The best order of 6 unequal ions in a linear harmonic trap

6 classical particles move on the x axis: 2 of kind A (charge q = 2, trap energy x²), 2 of kind B (charge q = 3, trap energy 1.5x²), 1 of kind C (charge q = 4, trap energy 2x²) and 1 of kind D (charge q = 6, trap energy 3x²). A pair at distance r adds qq′/r. Find the order in the ground state, and enclose its energy E₀.

Bounds, including the cost of other orders, are rounded outwards (lower ones down, upper ones up), and the closest rival's energy down and its slack up. Percentages come from the printed bounds.

Clusters first. Write each trap energy as kx²/2. The k total 20, so Lagrange's identity bounds the trap energy below by Σ_pairs kk′r²/40, and each pair can be minimized alone.
pair | number | energy | best r | minimum
AA | 1 | (1/10)r² + 4/r | 2.714 | 2.2104
AB | 4 | (3/20)r² + 6/r | 2.714 | 3.3156
AC | 2 | (1/5)r² + 8/r | 2.714 | 4.4208
AD | 2 | (3/10)r² + 12/r | 2.714 | 6.6313
BB | 1 | (9/40)r² + 9/r | 2.714 | 4.9734
BC | 2 | (3/10)r² + 12/r | 2.714 | 6.6313
BD | 2 | (9/20)r² + 18/r | 2.714 | 9.9469
CD | 1 | (3/5)r² + 24/r | 2.714 | 13.2625
So E₀ ≥ 88.96. The sum of a triple's three such pair energies has the minimum (certified as below) ABA 9.747 (×2), ACA 12.050 (×1), ADA 16.586 (×1), ABB 12.854 (×2), ACB 15.761 (×4), ADB 21.474 (×4), ADC 26.319 (×2), BCB 20.185 (×1), BDB 27.112 (×1), BDC 32.691 (×2). Each pair lies in 4 triples, and dividing the total by 4 gives E₀ ≥ 97.02. The 15 clusters of 4, divided by 6, give 103.92. The 6 clusters of 5, divided by 4, give 109.36.

In a fixed order each pair energy is convex in x′ − x, so it lies above its tangent at trial positions, a constant force qq′/r². The particles then decouple. With G the net force on one from the others, minimizing kx²/2 − Gx gives E ≥ E_trial − Σ (kx − G)²/(2k) for that whole order. Take ABCDBA at −3.33, −2.14, −0.88, 0.62, 2.09, 3.29. For each later particle, a row gives the distance, the pair energy and the force on that particle.
A₁ | 1.19, 5.04202, 4.237 | 2.45, 3.26531, 1.333 | 3.95, 3.03797, 0.769 | 5.42, 1.10701, 0.204 | 6.62, 0.60423, 0.091
B₂ | 1.26, 9.52381, 7.559 | 2.76, 6.52174, 2.363 | 4.23, 2.12766, 0.503 | 5.43, 1.10497, 0.203
C₃ | 1.5, 16, 10.667 | 2.97, 4.0404, 1.36 | 4.17, 1.91847, 0.46
D₄ | 1.47, 12.2449, 8.33 | 2.67, 4.49438, 1.683
B₅ | 1.2, 5, 4.167
particle | G | kx | slack
A₁ | −6.634 | −6.66 | 0.00017
B₂ | −6.391 | −6.42 | 0.00014
C₃ | −3.595 | −3.52 | 0.00070
D₄ | 3.786 | 3.72 | 0.00036
B₅ | 6.23 | 6.27 | 0.00027
A₆ | 6.604 | 6.58 | 0.00014
The rows' pair energies sum to 13.05654 + 19.27818 + 21.95887 + 16.73928 + 5, and the trap adds 38.03655. The minimum for ABCDBA is therefore in [114.0676, 114.0695].

trial for ABCDBA | lower | upper | gap/E₀
equal spacing 1.3 from −3.35, matched to the equilibrium | 108.0 | 115.0 | 6.1%
equilibrium rounded to 0.1 | 113.76 | 114.11 | 0.31%
equilibrium rounded to 0.01 | 114.0676 | 114.0695 | 0.0017%
equilibrium rounded to 0.001 | 114.069147 | 114.069229 | 7.2×10⁻⁵%
Measured from the final upper bound, the cluster bounds leave 22%, 15%, 8.9% and 4.1%.

The closest rival, ABBDCA, taken at −3.34, −2.16, −1.03, 0.35, 1.92, 3.25, has the unbalanced forces −0.016, −0.042, 0.104, −0.073, −0.077, 0.074, so it can't go below its energy less its slack, 114.249 − 0.005 = 114.244. Certifying all 90 orders (up to reflection) at their equilibria, in interval arithmetic, took 0.2 s. The table has the lowest 14 and the highest two.
rank | order | spacings | E, at least
1 | ABCDBA | 1.19, 1.26, 1.50, 1.47, 1.20 | 114.069221
2 | ABBDCA | 1.18, 1.13, 1.38, 1.57, 1.34 | 114.248
3 | ABDBCA | 1.20, 1.46, 1.37, 1.23, 1.32 | 114.283
4 | AACDBB | 1.03, 1.14, 1.51, 1.43, 1.27 | 114.382
5 | ABCDAB | 1.19, 1.26, 1.50, 1.30, 1.12 | 114.462
6 | AABDCB | 1.02, 1.02, 1.39, 1.54, 1.41 | 114.483
7 | ABDCAB | 1.20, 1.47, 1.50, 1.10, 1.10 | 114.503
8 | AADCBB | 1.05, 1.35, 1.50, 1.22, 1.26 | 114.517
9 | ABADCB | 1.18, 0.99, 1.23, 1.54, 1.41 | 114.640
10 | AADBCB | 1.05, 1.34, 1.37, 1.21, 1.39 | 114.671
11 | ACBDAB | 1.32, 1.23, 1.37, 1.30, 1.12 | 114.678
12 | ACDBAB | 1.34, 1.57, 1.37, 0.98, 1.09 | 114.708
13 | ACADBB | 1.32, 1.09, 1.23, 1.42, 1.27 | 114.730
14 | ABDACB | 1.20, 1.46, 1.22, 1.07, 1.39 | 114.756
89 | CBBAAD | 1.30, 1.05, 0.88, 0.79, 1.26 | 118.20
90 | CBAABD | 1.29, 0.91, 0.76, 0.89, 1.42 | 118.35
The first equilibrium's energy is at most 114.069222. So 114.069221 ≤ E₀ ≤ 114.069222, and the ground state is ABCDBA. Any inequivalent order costs at least 0.17 more, about 0.15% of E₀.